Two qubits with Heisenberg exchange, and one mode with anisotropic coupling

With Pauli matrices X, Y, Z and an untruncated oscillator a, in units of a's quantum,
H = Z₁ + Z₂ + 0.5(X₁X₂ + Y₁Y₂ + Z₁Z₂) + a†a + [(0.5(X₁ + X₂) + 0.25i(Y₁ + Y₂))a† + h.c.].
Bound the ground energy E from below, by sums of squares and by constraints on the ground state's moments.

Bounds are rounded outwards (lower ones down, upper ones up). Gaps and percentages come from the printed numbers, unless stated otherwise.

H is real and commutes with Z₁Z₂(−1)^(a†a) and the relabelling (2 → 1, 1 → 2). A Ritz state with up to 8 quanta gives E ≤ −1.89789973, which is S ≈ 0.398 below the uncoupled level at −1.500. Dropping the square A†A with A = 0.5(X₁ + X₂) + 0.25i(Y₁ + Y₂) + a leaves −0.625 + 1.25(Z₁ + Z₂) + 0.375Y₁Y₂ + 0.5Z₁Z₂, so E ≥ −2.6530, a gap of 1.9 S.

Any other squares A†A may be dropped too, if what remains acts on the qubits alone. Letting A combine a, a† and qubit operators of the same symmetry gives −1.9283, closing 96% of that gap. Further terms in A, the best pair first, with the runners-up in brackets:
X₁X₂a and X₁X₂a†: −1.9050, 99% closed (in their place, the pair with Z₁Z₂a would reach about −1.9066 and that with Y₁Y₂a −1.9108).

Pruned and rounded, such a certificate is H = R + Σ Qᵢⱼvᵢ†vⱼ, with Q positive semidefinite and given by its lower triangle:
v = (X₁ + X₂, i(Y₁ + Y₂), X₁Z₂ + Z₁X₂, i(Y₁Z₂ + Z₁Y₂), a, a†, X₁X₂a),
Q = [0.422; −0.361, 0.368; 0.081, −0.079, 0.026; −0.059, 0.048, −0.011, 0.011; 0.098, −0.024, −0.034, −0.02, 0.37; 0.3, −0.298, 0.068, −0.04, 0, 0.248; 0.102, 0.034, 0.024, −0.02, 0, 0, 0.382].
Expanding reproduces H's terms with oscillators, here up to adjoints and relabelling:
X₁a: 0.098 + 0.3 + 0.102 = 0.5
iY₁a: 0.024 − 0.298 + 0.024 = −0.25
a†a: 0.37 + 0.248 + 0.382 = 1
X₁Z₂a: −0.034 − 0.034 + 0.068 = 0
iY₁Z₂a: 0.02 − 0.04 + 0.02 = 0
What remains is R = −1.902 − 0.002(Z₁ + Z₂) − 0.05X₁X₂ − 0.052(Y₁Y₂ + Z₁Z₂), whose lowest eigenvalue gives E ≥ −1.959. This short version closes 92% of the first gap.

Allowing every A that is linear in the oscillator is the same as minimizing ⟨H⟩ over moments of degree 2 with all ⟨A†A⟩ ≥ 0, and gives −1.89809. An eigenstate also has ⟨[H, O]⟩ = 0, which that optimum violates. Of the most violated cases, these four gain most, with shares from unrounded bounds:
[H, X₁a] = −0.5 + 0.25Z₁ − 0.5X₁X₂ − 0.25iX₁Y₂ − X₁a + 2iY₁a + i(Y₁Z₂a − Z₁Y₂a) − 0.5(Z₁a² − Z₁a†a) has the mean 0.0018. Imposed alone, it closes 1.2% of what is left.
[H, iY₁Z₂a] = 0.25Z₂ − 0.25iY₁X₂ + 0.5(Y₁Y₂ − Z₁Z₂) + X₁a − X₂a + 2X₁Z₂a − iY₁Z₂a + 0.5i(Y₁X₂a² − Y₁X₂a†a) + Y₁Y₂a² + Y₁Y₂a†a − Z₁Z₂a² − Z₁Z₂a†a has the mean 0.0018. Imposed alone, it closes under 1% of what is left.
[H, X₁Z₂a] = −0.5Z₂ − 0.25(X₁X₂ − Z₁Z₂) − 0.5iX₁Y₂ + i(Y₁a − Y₂a) − X₁Z₂a + 2iY₁Z₂a + 0.5(X₁X₂a² − X₁X₂a†a − Z₁Z₂a² + Z₁Z₂a†a) − i(X₁Y₂a² + X₁Y₂a†a) has the mean 9.2e-4. Imposed alone, it closes under 1% of what is left.
[H, iY₁a] = 0.25 − 0.5Z₁ − 0.5iY₁X₂ + 0.25Y₁Y₂ + 2X₁a − iY₁a + X₁Z₂a − Z₁X₂a − Z₁a² − Z₁a†a has the mean 9.3e-4. Imposed alone, it closes under 1% of what is left.
A ground state has ⟨O†[H, O]⟩ ≥ 0 as well, since O cannot lower its energy. One case limits the fourth moment:
O = a²: ⟨X₁a†²a + X₂a†²a + 0.5i(Y₁a†²a + Y₂a†²a) + 2a†²a²⟩ ≤ 0.

In the table O runs over the products whose commutator fits the degree, and ⟨Oᵢ†[H, Oⱼ]⟩ is a positive matrix.
constraints | moments | lower bound | gap/S | time
degree 2: squares | 19 | −1.89809 | 4.8e-4 | 10 ms
and [H, O] | 19 | −1.897988 | 2.2e-4 | 20 ms
and O†[H, O] | 19 | −1.897988 | 2.2e-4 | 30 ms
degree 4: squares alone | 44 | −1.89809 | 4.8e-4 | 30 ms
and O†[H, O] for O = a² | 44 | −1.897929 | 7.4e-5 | 30 ms
and [H, O] | 44 | −1.897912 | 3.1e-5 | 30 ms
and O†[H, O] | 44 | −1.89789979* | 1.5e-7 | 90 ms
*Proved, but the solver was too inaccurate to tell whether these constraints give more.
Squares of degree 4 alone gain nothing, as their quartic terms cannot cancel. The solver's residuals are bounded with the ground state's ‖aᵏψ‖ ≤ 1.5ᵏ, which follows from taking those powers for O. Maximizing ⟨H⟩ under the last row's constraints gives E ≤ −1.8978997 with no trial state.

With ⟨H⟩ held below the Ritz bound, the sixth row encloses these moments of the equal mixture of ground states:
moment | first row's optimum (uncertified) | proved
⟨Z₁⟩ | −0.859 | [−0.8595, −0.8594]
⟨X₁X₂⟩ | 0.196 | [0.1954, 0.1956]
⟨Y₁Y₂⟩ | 0.052 | [0.0514, 0.0516]
⟨Z₁Z₂⟩ | 0.753 | [0.7529, 0.7531]
⟨X₁a⟩ | −0.321 | [−0.3204, −0.3202]
⟨iY₁a⟩ | 0.212 | [0.2119, 0.2120]
⟨a²⟩ | 0.215 | [0.2142, 0.2144]
⟨a†a⟩ | 0.174 | [0.1734, 0.1736]